A strict-correlation bound on the ground state of four electrons hopping on 10 sites of a square lattice

A finite lattice model has four spin-polarized electrons, at most one per site. The sites are A (1,0), B (2,0), C (3,0), D (0,1), E (1,1), F (2,1), G (3,1), H (1,2), J (2,2), K (3,2):

    A B C
  D E F G
    H J K

The Coulomb pair energy 60/r is rounded to w = 60, 42, 30, 27, 21, 20, 19 at squared distances r² = 1, 2, 4, 5, 8, 9, 10. An attraction −w to each of A and J (−90 on the site itself) gives the rounded site energies v = A −117, B −90, C −57, D −69, E −102, F −102, G −69, H −90, J −117, K −81. With n_i counting the particles on site i, the Hamiltonian is Ĥ = T + Σ v_i n_i + W, where W is the total repulsion and T hops with amplitude −t = −20 along the bonds AB, AE, BC, BF, CG, DE, EF, EH, FG, FJ, GK, HJ, JK. E₀ is its lowest eigenvalue.

Bounds are rounded outwards (lower ones down, upper ones up). Gaps come from the printed numbers.

The pair energies are
   B  C  D  E  F  G  H  J  K
A 60 30 42 60 42 27 30 27 21
B    60 27 42 60 42 27 30 27
C       19 27 42 60 21 27 30
D          60 30 20 42 27 19
E             60 30 60 42 27
F                60 42 60 42
G                   27 42 60
H                      60 30
J                         60

Upper bounds. Without hopping, a best configuration (list of occupied sites) is ACDJ, with repulsion 30 + 42 + 27 + 19 + 27 + 27 = 172 and site energy −360, so E₀ ≤ −188. A trial vector from diagonalizing 210 states gives E₀ ≤ −278.95, with ⟨n⟩ = A 0.83, B 0.24, C 0.34, D 0.42, E 0.41, F 0.15, G 0.37, H 0.27, J 0.69, K 0.27 (rounding makes them total 3.99). Gaps are relative to the 90.95 that hopping gains.

Lower bounds. For any potential u, Ĥ = (T + Σ (v_i + u_i) n_i) + (W − Σ u_i n_i). The first part describes free fermions, and is at least the sum of its lowest filled levels, which are rounded down here. The second is classical, and is at least its minimum over the 210 configurations.
1. Take u = 0. The filled levels sum to −157.15 − 134.17 − 115.41 − 105.64 = −512.37. The classical minimum is 161, at ACDK (tied with CDHK). So E₀ ≥ −351.37 (gap 80%).
2. Take u = −v, which leaves bare hopping. The filled levels sum to −57.56 − 31.80 − 28.29 − 8.75 = −126.40. The classical minimum is 172 − 360 = −188, at ACDJ (tied with ADJK). So E₀ ≥ −314.40 (gap 39%).
3. Take the mean field of the trial occupations, Σ_{j≠i} w_ij ⟨n_j⟩, rounded and shifted: u = (0, 43, 3, 3, 51, 71, 19, 31, 8, 15). The filled levels sum to −133.04 − 124.93 − 87.11 − 81.36 = −426.44. The classical minimum is 228 − 160 = 68, at BFHK. So E₀ ≥ −358.44 (gap 87%).
4. Maximize over u, which is Kohn–Sham theory with the strictly correlated functional, and round: u = (31, 33, 0, 8, 49, 45, 13, 19, 29, 8). The filled levels sum to −124.90 − 104.91 − 92.27 − 75.36 = −397.44. The classical minimum is 195 − 91 = 104, at ABHK (tied with 10 others). So E₀ ≥ −293.44 (gap 16%).

Before u is rounded, mixtures of the free ground states and of the classical minima share one density, A 0.83, B 0.26, C 0.28, D 0.27, E 0.37, F 0.26, G 0.36, H 0.37, J 0.63, K 0.37 (uncertified). The determinant of the filled levels is itself a trial state, with energy at most −274.6. The gap of 14.49 has two sources: the trial vector lies 3.02 above step 4's sum of levels and 11.47 above its classical minimum. Eight of the vector's likeliest configurations are
configuration | repulsion W | Σu | W − Σu above its minimum | probability
ADGJ | 42 + 27 + 27 + 20 + 27 + 42 = 185 | 81 | 0 | 0.089
AEGJ | 60 + 27 + 27 + 30 + 42 + 42 = 228 | 122 | 2 | 0.087
ACEJ | 30 + 60 + 27 + 27 + 27 + 42 = 213 | 109 | 0 | 0.078
ACDJ | 30 + 42 + 27 + 19 + 27 + 27 = 172 | 68 | 0 | 0.072
ACHJ | 30 + 30 + 27 + 21 + 27 + 60 = 195 | 79 | 12 | 0.030
ABDJ | 60 + 42 + 27 + 27 + 30 + 27 = 213 | 101 | 8 | 0.028
AGHJ | 27 + 30 + 27 + 27 + 42 + 60 = 213 | 92 | 17 | 0.028
ABEJ | 60 + 60 + 27 + 42 + 30 + 42 = 261 | 142 | 15 | 0.026

Changing the hopping, with u optimized anew and each gap relative to that hopping's gain:
t | E₀ ≥, with u = 0 | E₀ ≥, best u | E₀ ≤ | gap
1 | −277.4 | −190.26 | −189.33 | 70%
3 | −280.0 | −199.29 | −194.62 | 71%
10 | −303.4 | −236.66 | −225.11 | 31%
20 | −351.4 | −293.44 | −278.95 | 16%
30 | −406.0 | −352.33 | −337.04 | 10%
100 | −833.0 | −788.08 | −770.60 | 3.0%